The vorticity at which a superconducting ring nucleates in a uniform field

The linearized Ginzburg–Landau operator H = (−i∇ − A)² acts on the continuum ring 2/3 < r < 1, with ∂ψ/∂r = 0 at r = 2/3 and ∂ψ/∂r = 0 at r = 1. The field is B = 8, in the hole too, so A_φ = 4r. Which angular factor e^(imφ) has the lowest level E, and what is E?

Bounds, including those on the potential, are rounded outwards (lower ones down, upper ones up). Gaps come from the printed numbers.

The enclosed flux is Φ = 4r² quanta, and sector m has the potential (m − Φ)²/r². Since 16/9 ≤ Φ ≤ 4, any m < 1 or m > 4 has a higher potential everywhere than the nearer of those two, and can't be lowest. Put r = 2/3 + (1/3)x and call the radial function f(x). For f > 0 obeying the boundary conditions, a sector's lowest level lies within the range of Hf/f (Barta). When its numerator and denominator are expanded in x^j(1 − x)^(n − j), with n the larger degree, Hf/f is a weighted mean of the ratios of their coefficients. Numerical solutions suggest separating the sectors at 1.1.

The potential alone exceeds 1.3 for m = 1.

m = 3: Hf = [−(324 + 324x + 81x²)f″ − (162 + 81x)f′ + (121 − 352x + 168x² + 128x³ + 16x⁴)f]/(36 + 36x + 9x²), with f′(1) = 0 and f′(0) = 0.
  f = 48 + 7x² − 10x³ + 4x⁴, f′ = 14x − 30x² + 16x³,
  Hf/f = (1272 − 4260x + 15391x² − 8384x³ + 764x⁴ − 2192x⁵ − 496x⁶ + 352x⁷ + 64x⁸)/(1728 + 1728x + 684x² − 108x³ − 153x⁴ + 54x⁵ + 36x⁶).
The ratios are 1272/1728 ≈ 0.74, 5916/15552 ≈ 0.38, 21187/61164 ≈ 0.35, 65734/137052 ≈ 0.48, 129649/191007 ≈ 0.68, 146976/169290 ≈ 0.87, 90693/93132 ≈ 0.97, 26622/29106 ≈ 0.91, 2511/3969 ≈ 0.63, all below 1.1.

m = 2: Hf = [−(324 + 324x + 81x²)f″ − (162 + 81x)f′ + (4 − 64x + 240x² + 128x³ + 16x⁴)f]/(36 + 36x + 9x²).
  f = 26 − 2x² + x⁴, f′ = −4x + 4x³,
  Hf/f = (1400 + 280x + 2992x² − 1080x³ − 1356x⁴ − 320x⁵ + 208x⁶ + 128x⁷ + 16x⁸)/(936 + 936x + 162x² − 72x³ + 18x⁴ + 36x⁵ + 9x⁶).
The ratios are 1400/936 ≈ 1.50, 11480/8424 ≈ 1.36, 44152/32922 ≈ 1.34, 101152/72972 ≈ 1.39, 145924/100368 ≈ 1.45, 131496/87804 ≈ 1.50, 70272/47799 ≈ 1.47, 19872/14850 ≈ 1.34, 2268/2025 ≈ 1.12, all above 1.1.

m = 4: Hf = [−(324 + 324x + 81x²)f″ − (162 + 81x)f′ + (400 − 640x + 96x² + 128x³ + 16x⁴)f]/(36 + 36x + 9x²).
  f = 8 + 4x² − 4x³ + x⁴, f′ = 8x − 12x² + 4x³,
  Hf/f = (608 − 1232x + 6904x² − 4756x³ + 2176x⁴ − 512x⁵ − 352x⁶ + 64x⁷ + 16x⁸)/(288 + 288x + 216x² − 72x⁴ + 9x⁶).
The ratios are 608/288 ≈ 2.11, 3632/2592 ≈ 1.40, 15304/10296 ≈ 1.49, 44844/23472 ≈ 1.91, 81396/33408 ≈ 2.44, 89640/30240 ≈ 2.96, 58320/16929 ≈ 3.44, 20412/5346 ≈ 3.82, 2916/729 ≈ 4.00, all above 1.1.

So the ground state has m = 3. Polynomials fitted to flatten Hf/f about the numerical energies, checked exactly, for it and for m = 2, which lies about 0.690 higher:
degree | E ≥ | E ≤ | m = 2 level ≥ | ≤ | E's gap/splitting | seconds
3 | −0.1 | 2.3 | 1.0 | 2.1 | 3.5 | 0.01
4 | 0.52 | 0.87 | 1.30 | 1.46 | 0.51 | 0.008
6 | 0.6844 | 0.6933 | 1.37796 | 1.37878 | 0.013 | 0.01
8 | 0.68860 | 0.68889 | 1.378333 | 1.378382 | 4.2e-4 | 0.02
11 | 0.68874070 | 0.68874152 | 1.37835743 | 1.37835756 | 1.2e-6 | 0.04

The candidate sectors' lowest levels are about 4.961 (m = 1), 1.3784 (m = 2), 0.6887 (m = 3) and 2.817 (m = 4). The commutator bound H ≥ B would claim 8, which is false here: it omits a boundary term.

The lowest sector as B is scaled:
factor | m | lower | upper
0.3 | 1 | 0.0995 | 0.0996
0.55 | 2 | 0.5302 | 0.5303
0.85 | 2 | 0.5847 | 0.5848
1 | 3 | 0.6887 | 0.6888
1.1 | 3 | 0.7181 | 0.7182